A particle in a decomino

· · · A ·
B · · C ·
D E F G H
· I J · ·

A to J are unit squares. Bound the lowest eigenvalue λ of the continuum −∇² in the lettered region, with ψ = 0 on its walls. Which shared edges matter most to the lower bound?

Bounds are rounded outwards (lower ones down, upper ones up). Gaps and losses come from the printed bounds.

Enlarging the region lowers λ, so the enclosing 5×4 box gives λ ≥ π²(1/25 + 1/16) ≥ 1.011. Rounding it into a disc of the same area 10 also lowers it (Faber–Krahn), so λ ≥ 2.4048²π/10 ≥ 1.816. Along a wall-to-wall chord of length ℓ, the kinetic energy is at least π²/ℓ² per unit probability. Summed over the axis-parallel chords through a point, 1/ℓ² is 1/25 + 1/9 = 34/225 in G; 1/25 + 1/4 = 29/100 in D, E and F; 1/4 + 1/4 = 1/2 in I and J; 1/25 + 1 = 26/25 in H; 1/9 + 1 = 10/9 in A and C; 1/4 + 1 = 5/4 in B. So λ ≥ 34π²/225 ≥ 1.491.

The inscribed 2×2 rectangle EFIJ gives λ ≤ π²/2 ≤ 4.935. A better trial state mixes the normalized ground states of two rectangles, each extended by zero: u₁ on EFIJ (2×2, level 4.935) and u₂ on DEFGH (5×1, level 10.27). Where they overlap, (∫uᵢuⱼ, ∫∇uᵢ·∇uⱼ) is (0.442, 1.27) for u₁u₂. These are rounded to the safe side, and ψ = 5u₁ + u₂ has ∫ψ² ≥ 30.42 and ∫|∇ψ|² ≤ 146.345, so λ ≤ 4.811.

Hersch's method gives each shared edge its own number p, and adds p∫ψ² over that edge to the energy on one side and −p∫ψ² on the other, which changes nothing in total. Each square then separates into intervals with these Robin coefficients at their ends (∞ at walls), and λ is at least the lowest square's level. The table gives each interval's two coefficients and its ground state, with rounded constants and coordinates measured within the square, and adds up the exact levels, each rounded down.

square | x ends: ground state | y ends: ground state | level ≥
A | (∞, ∞): sin(πx) | (−2.4, ∞): sinh(2.36(1−y)) | 9.86 − 5.56 = 4.30
B | (∞, ∞): sin(πx) | (−2.4, ∞): sinh(2.36(1−y)) | 9.86 − 5.56 = 4.30
C | (∞, ∞): sin(πx) | (−2.4, 2.4): exp(−2.4y) | 9.86 − 5.76 = 4.10
D | (∞, −1.4): sinh(1.14x) | (∞, 2.4): sin(2.36y) | −1.31 + 5.58 = 4.27
E | (1.4, 0): cos(0.967(1−x)) | (0.4, ∞): sin(1.79(1−y)) | 0.93 + 3.20 = 4.13
F | (0, 1.3): cos(0.943x) | (0.4, ∞): sin(1.79(1−y)) | 0.88 + 3.20 = 4.08
G | (−1.3, 2.4): sinh(1.23(1−x) + 0.57) | (∞, 2.4): sin(2.36y) | −1.52 + 5.58 = 4.06
H | (−2.4, ∞): sinh(2.36(1−x)) | (∞, ∞): sin(πy) | −5.56 + 9.86 = 4.30
I | (∞, 0): sin(πx/2) | (∞, −0.4): sin(1.26y) | 2.46 + 1.59 = 4.05
J | (0, ∞): cos(πx/2) | (∞, −0.4): sin(1.26y) | 2.46 + 1.59 = 4.05

Hence λ ≥ 4.05, set by I and J. Subdividing tightens this. Each row below uses the optimal p on its grid for the lower bound, and Rayleigh–Ritz with piecewise biquadratic functions for the upper one. Graded parts grow as 1:3:5:… from both ends.

parts per side | numbers p | functions | lower | upper | gap/upper | time
1 | 10 | 21 | 4.10 | 4.55 | 9.9% | 8 ms
2 equal | 60 | 121 | 4.28 | 4.49 | 4.7% | 20 ms
4 equal | 280 | 561 | 4.379 | 4.472 | 2.1% | 30 ms
8 equal | 1200 | 2401 | 4.425 | 4.465 | 0.90% | 70 ms
8 graded | 1200 | 2401 | 4.441 | 4.462 | 0.47% | 80 ms
16 graded | 4960 | 9921 | 4.4552 | 4.4609 | 0.13% | 0.5 s

The certificate's 4.05 closes 84% of the gap between Faber–Krahn's 1.816 and the upper bound 4.4609.

The undivided squares give 4.102 with optimal p. Here one edge at a time is held at p = 0, a plain Neumann cut, and the others are re-optimized.

edge | size of its best p | λ ≥ | loss
D–E | 1.46 | 3.795 | 0.307
C–G | 2.40 | 3.800 | 0.302
F–G | 1.29 | 3.807 | 0.295
B–D | 2.44 | 3.934 | 0.168
F–J | 0.40 | 3.963 | 0.139
E–I | 0.37 | 3.984 | 0.118
G–H | 2.44 | 4.066 | 0.036
A–C | 2.44 | 4.101 | 0.001
I–J | 0.02 | 4.102 | <0.001
E–F | 0.01 | 4.102 | <0.001

The largest p, 2.44 at A–C (tied with two others), isn't the most needed: its two squares hold 0.1% of the best trial state, and those of D–E hold 28%.